Lower bounds from smaller clusters, for charges (+3, −3, −3, +4) of masses (10, 1.5, 1.5, 1) in a plane

Four point charges move in a continuous plane, with H = Σ pᵢ²/2mᵢ + Σᵢ<ⱼ qᵢqⱼ/rᵢⱼ and ħ = 1. Particles 1 to 4 have charges +3, −3, −3, +4 and masses 10, 1.5, 1.5, 1. E is the bottom of the spectrum, at zero total momentum, with identical particles symmetric in space. Labels such as 12 name groups of particles. Bound E by splitting H.

Bounds are rounded outwards (lower ones down, upper ones up). Gaps, and percentages of them, come from the printed numbers.

If H is split into pieces, E is at least the sum of their ground energies. An attraction −g/r with kinetic energy νk²/2, where the momentum k is conjugate to the separation, has the ground energy −2g²/ν. An isolated pair has ν = 1/mᵢ + 1/mⱼ:
attracting pairs | g | ν | energy alone
12, 13 | 9 | 23/30 | −211.3
24, 34 | 12 | 5/3 | −172.8

Drop the repulsions (14, 23) and divide each particle's kinetic energy equally among its attractions. Rounded down, the pairs get ν₁₂ = ν₁₃ = 0.3833; ν₂₄ = ν₃₄ = 5/6, so E ≥ −2[2 × 81/0.3833 + 2 × 144/(5/6)] ≥ −1536.5. Better, particle 1 gives 0.5 to 12 and 0.5 to 13; 2 gives 0.71 to 12 and 0.29 to 24; 3 gives 0.71 to 13 and 0.29 to 34; 4 gives 0.5 to 24 and 0.5 to 34. Then ν₁₂ = ν₁₃ = 0.5233; ν₂₄ = ν₃₄ = 0.6933, and E ≥ −2[2 × 81/0.5233 + 2 × 144/0.6933] ≥ −1450.0.

At zero total momentum p₁ can be eliminated, and any combination Σcₙpₙ with cⱼ − cᵢ = 1 (and c₁ = 0) is conjugate to the separation of i and j. A semidefinite program picks
k₁₂ = p₂ + 0.157p₃ + 0.373p₄, ν₁₂ = 0.605
k₁₃ = 0.157p₂ + p₃ + 0.373p₄, ν₁₃ = 0.605
k₂₄ = −0.346p₂ + 0.119p₃ + 0.654p₄, ν₂₄ = 1.087
k₃₄ = 0.119p₂ − 0.346p₃ + 0.654p₄, ν₃₄ = 1.087
To three decimals, Σνk² is 0.765p₂² + 0.765p₃² + 1.098p₄² + 0.201p₂·p₃ + 0.199p₂·p₄ + 0.199p₃·p₄, and twice the kinetic energy is 0.767p₂² + 0.767p₃² + 1.1p₄² + 0.2p₂·p₃ + 0.2p₂·p₄ + 0.2p₃·p₄. Unrounded, the latter minus the former is positive semidefinite. So E ≥ −2[2 × 81/0.605 + 2 × 144/1.087] ≥ −1065.5.

A triple can also keep part of a repulsion. Each takes a positive part of the kinetic form, which fixes its three ν (rounded here, with their shares of the isolated values; the rest of each is spent in triples that lack that pair). Its energy is at least inf (hφ)/φ for its Hamiltonian h and any φ > 0 (Barta). Here log φ is a polynomial of 255 terms in compactified distances, and Bernstein expansions verify the infimum. With optimized shares:
123: potential −4.77/r₁₂ − 4.77/r₁₃ + 5.67/r₂₃, with ν₁₂ = 0.3487 (45%), ν₁₃ = 0.3487 (45%), ν₂₃ = 0.2369 (18%). Its pair 12 alone would have −130.5, and the triple is above −136.34.
124 (and likewise 134): potential −4.23/r₁₂ − 8.28/r₂₄ + 6/r₁₄, with ν₁₂ = 0.3865 (50%), ν₂₄ = 0.9867 (59%), ν₁₄ = 0.2256 (21%). Its pair 24 alone would have −139.0, and the triple is above −142.75.
234: potential −3.72/r₂₄ − 3.72/r₃₄ + 3.33/r₂₃, with ν₂₄ = 0.4997 (30%), ν₃₄ = 0.4997 (30%), ν₂₃ = 0.0449 (3.4%). Its pair 24 alone would have −55.39, and the triple is above −74.89.
So E ≥ −136.34 − 2 × 142.75 − 74.89 ≥ −496.8.

From above, 200 correlated Gaussians give E ≤ −420.9, in ball arithmetic. Relative to that energy:
pieces | E ≥ | gap | seconds
pairs, equal shares | −1536.5 | 265% | –
pairs, tuned shares | −1450.0 | 244% | –
pairs, mixed momenta | −1065.5 | 153% | 0.02
triples | −496.8 | 18% | 130
Thus −496.8 ≤ E ≤ −420.9, from the row for triples. Triples close 88% of the gap that pairs leave.

The rest is uncertified. The triples' own trial energies add up to −489.9, so up to about 9.1% of their gap comes from bounding them, and the rest from the splitting. With the repulsions dropped, the best triples would give about −1020. In the Gaussian state the repulsion is 185 (14) and 152 (23), or 52% of the pairs' gap of 644.6. Each triple's mean in that state exceeds its bound. The last column is the loss, relative to |E|, of the best splitting without that triple and its copies.
triple | mean | excess, over all copies | loss without it
123 | −118.16 | 18.18 | 9.2%
124 (×2) | −123.76 | 37.98 | 62%
234 | −55.28 | 19.61 | 9.4%

The relaxations' optimal ⟨1/r⟩, beside the Gaussian state's:
pairs | coupling | pairs' optimum | triples' optimum | Gaussians
12, 13 | −9 | 59.5 | 36 | 34.4
14 | +12 | dropped | 14 | 15.4
23 | +9 | dropped | 13 | 16.9
24, 34 | −12 | 44.2 | 26 | 23.3